Certified correlations of the spin-(1, 3/2) Heisenberg bond-alternating chain

Each cell n ∈ ℤ has spins aₙ and bₙ of lengths 1 and 3/2 (ħ = 1), and

H = Σₙ [aₙ·bₙ + 1.5 bₙ·aₙ₊₁].

Bound the mean of O = aₙ·aₙ₊₁, averaged over n, in every ground state, and then other correlations.

Bounds are rounded outwards (lower ones down, upper ones up). Widths come from the printed bounds.

The spectrum of O runs from −2 to 1. A matrix-product state of bond dimension χ = 48 has energy at most U = −4.8813 per cell. A ground state of H is a trial state for H + tΣₙO, so if that operator's energy is at least L(t), then t⟨O⟩ ≥ L(t) − U.

For t = 0.5, that operator is the sum of the translates of

K = a₂·b₂ + 1.2 b₁·a₂ + 0.3 b₂·a₃ + 0.5 a₂·a₃.

The lowest sectors of K begin at −4.586 for total spin 1, −4.577 for 2 and −4.388 for 3. So ⟨O⟩ ≥ (−4.586 + 4.8813)/0.5 ≥ 0.590.

For t = −2, take

K = 0.3 a₂·b₂ + 0.7 a₃·b₃ + 0.7 b₁·a₂ + 0.8 b₂·a₃ − 2 a₂·a₃.

The lowest sectors of K begin at −5.634 for total spin ½, −6.215 for 3/2 and −6.769 for 5/2. So ⟨O⟩ ≤ (−6.769 + 4.8813)/(−2) ≤ 0.944.

Averaged over translations, any state's density matrix on the consecutive sites a₁, b₁, a₂, b₂, a₃, b₃ (written a₁…b₃) has equal marginals on its first and last four spins. Minimizing the energy over all such matrices, at round values of t picked with hindsight from the optimization below, gives:

t | L(t) | ⟨O⟩
−2 | −6.759 | ≤ 0.939
−1 | −5.815 | ≤ 0.934
−0.5 | −5.359 | ≤ 0.956
0.2 | −4.7581 | ≥ 0.616
0.5 | −4.527 | ≥ 0.708
1 | −4.230 | ≥ 0.651

With t optimized for each side, and shown rounded, the interval closes as follows. Each row rests on separate certificates, which are not printed. At infinite t, H drops out, which leaves a bound on O alone, such as an end of its spectrum. Widths are fractions of the operator's spectral range.

best cluster tried of each length, by L(0) | L(0) | best t (lower, upper) | ⟨O⟩ | width | time
b₁…a₃ | −5.043 | 0.6999, −∞ | 0.628 to 1 | 12% | 0.1 s
b₁…b₃ | −4.943 | 0.677, −1.4 | 0.640 to 0.939 | 10% | 0.3 s
a₁…b₃ | −4.924 | 0.51888, −1.155 | 0.709 to 0.933 | 7.5% | 0.7 s

Without any U, a₁…b₃ allows −1.501 to 1; with U = −3.74999 (χ = 1), −0.232 to 1; with U = −4.74 (χ = 2), 0.512 to 0.989; with U = −4.863 (χ = 4), 0.675 to 0.947.

The same method bounds other means. The last two columns, from the density matrix that gives L(0) and from the trial state, are uncertified.

operator | spectral range | proved on a₁…b₃ | width | at L(0) | trial state
aₙ·bₙ | 4 | −1.933 to −1.485 | 11% | −1.729 | −1.691
bₙ·aₙ₊₁ | 4 | −2.264 to −1.965 | 7.5% | −2.129 | −2.127
(aₙ·bₙ)² | 5.25 | 3.621 to 4.556 | 18% | 4.093 | 4.009
(bₙ·aₙ₊₁)² | 5.25 | 4.565 to 5.459 | 17% | 5.040 | 5.026
aₙ·aₙ₊₁ | 3 | 0.709 to 0.933 | 7.5% | 0.841 | 0.778
bₙ·bₙ₊₁ | 6 | 1.803 to 2.149 | 5.8% | 2.008 | 1.906
aₙ·bₙ₊₁ | 4 | −1.481 to −0.850 | 16% | −1.241 | −0.994
bₙ·aₙ₊₂ | 4 | −1.481 to −0.933 | 14% | −1.241 | −1.076
aₙ·aₙ₊₂ | 3 | 0.326 to 0.933 | 20% | 0.841 | 0.543

These averages over n have consequences. The spins bₙ and aₙ₊₁ are entangled for at least some n, as −1.965 < −1.5, the limit for separable states.